Band bottom of a hexagonal array of antidots with space group P6₃22

A particle in the infinite continuum has H = −∇²/(4π²) + V. The cell is spanned by two unit vectors 120° apart and a perpendicular one of length 0.8. With centres in fractional coordinates, V = 4 in balls of radius 0.09 centred at (1/3, 2/3, 1/4) and (2/3, 1/3, 3/4); V = 8 in balls of radius 0.12 centred at (0, 1/3, 0), (0, 2/3, 1/2), (1/3, 0, 0), (1/3, 1/3, 1/2), (2/3, 0, 1/2) and (2/3, 2/3, 0); and V = 0 elsewhere. Bound its least energy E₀.

Bounds are rounded outwards (lower ones down, upper ones up), and each term in a sum's upper bound is rounded up. Percentage widths come from the printed numbers.

The balls fill f = 2×(4π/3)×0.09³/(0.8×√3/2) ≈ 0.008815 and 6×(4π/3)×0.12³/(0.8×√3/2) ≈ 0.06268 of the cell. So ⟨V⟩ ≈ 0.5367, its variance is σ² ≈ 3.865, and 0 ≤ E₀ ≤ 0.537. Wave vectors are listed in the reciprocal basis, so exp(2πi G·r) is periodic for integers G = (h, j, l), and |G|² = (4/3)[h² + hj + j² + 1.171875l²]. The ground state is periodic, and every wave but the constant has kinetic energy t = |G|² ≥ 4/3. Temple's bound is ⟨V⟩ − σ²/(4/3 − ⟨V⟩) ≥ −4.32, no better than min V. Capping all those t at 4/3 lowers H to 4/3 + V minus 4/3 times the projector on the constant. So E is a lower bound if 4/3 + V − E is positive, with harmonic mean at least 4/3. At E = 0.081 that mean is 1/(0.008815/(4/3 + 3.919) + 0.06268/(4/3 + 7.919) + 0.928505/(4/3 − 0.081)) ≈ 1.3336.

The Fourier coefficients are V(G) = Σ V f F S, where F = 3(sin x − x cos x)/x³ at x = 2π|G| × radius, and S is the mean of exp(−2πi G·r) over the centres. Let w sum |V(G)|² over a set of equivalent G, so that by Parseval the w total σ². Among the first shells, it vanishes for (0, 0, 1). Off the constant, H ≥ t, so by the Schur complement any E below 4/3 with Σ w/(t − E) ≤ ⟨V⟩ − E is a lower bound. Try E = −0.053, with F and w calculated from unrounded values:

G | count | t | x | F | S | w | w/(t + 0.053) ≤
(1, 0, 0) | 6 | 4/3 | 0.65, 0.87 | 0.958, 0.926 | −0.5, 0 | 0.00171 | 0.0013
(1, 0, 1) | 12 | 139/48 | 0.96, 1.28 | 0.910, 0.845 | −0.866, 0 | 0.00927 | 0.0032
(1, 1, 0) | 6 | 4 | 1.13, 1.51 | 0.878, 0.790 | 1, −0.5 | 0.16776 | 0.0414
(2, 0, 0) | 6 | 16/3 | 1.31, 1.74 | 0.840, 0.728 | −0.5, 0 | 0.00131 | 0.0003
(1, 1, 1) | 12 | 5.5625 | 1.33, 1.78 | 0.833, 0.717 | 0, −0.866i | 1.165 | 0.2075
(0, 0, 2) | 2 | 6.25 | 1.41, 1.88 | 0.814, 0.687 | −1, 1 | 0.1994 | 0.0317
(2, 0, 1) | 12 | 331/48 | 1.48, 1.98 | 0.796, 0.659 | 0.866, 0 | 0.00709 | 0.0011

The remaining 2.3135, or 60% of σ², has t ≥ 91/12 and adds at most 0.3030. The total, 0.5895, is under ⟨V⟩ − E ≥ 0.5897, so E₀ ≥ −0.053, which is worse than 0.081, and even than min V.

Now keep all waves below t = Λ, and write [g] for a function's matrix in them. Schur's bound subtracts ([V²] − [V]²)/(Λ − E) from [V]. Capping the kinetic energy at Λ replaces [V] by [1/(Λ + V − E)]⁻¹ − Λ + E, since a positive g is at least [1/g]⁻¹. Either way, E is a lower bound if t plus that matrix has no eigenvalue below E.

waves | Λ | Ritz (upper) | Schur | capped | width/(⟨V⟩ − E₀) | time
1 | 4/3 | 0.54 | −1.08 | 0.08 | 205% | 3 ms
21 | 4 | 0.54 | −0.35 | 0.18 | 161% | 5 ms
47 | 6.90 | 0.35 | 0.15 | 0.24 | 49% | 9 ms
149 | 14.1 | 0.323 | 0.273 | 0.284 | 17% | 55 ms
393 | 26.9 | 0.314 | 0.295 | 0.298 | 7.1% | 0.6 s
977 | 148/3 | 0.3126 | 0.3039 | 0.3046 | 3.6% | 8.6 s

So 0.3046 ≤ E₀ ≤ 0.3126. The table's percentages take ⟨V⟩ − E₀ as 0.2241. From 149 waves on, the width falls about as Λ^−1.3. The Ritz state has kinetic energy 0.13, and 0.58% and 2.0% of its weight in the two sets of balls, which fill 0.88% and 6.3%.

Second-order perturbation theory has Σw/t ≈ 0.0013 + 0.0032 + 0.0419 + 0.0002 + 0.2094 + 0.0319 + 0.0010, plus at most 0.3051. Its energy, in [−0.058, 0.248], is provably too low.

At other strengths:

V scaled by | ⟨V⟩ | capped, one wave | E₀ from 393 waves
−1 | −0.537 | −6.766 | [−1.65, −1.50]
0.25 | 0.134 | 0.056 | [0.1119, 0.1137]
1 | 0.537 | 0.081 | [0.298, 0.314]
4 | 2.147 | 0.091 | [0.514, 0.597]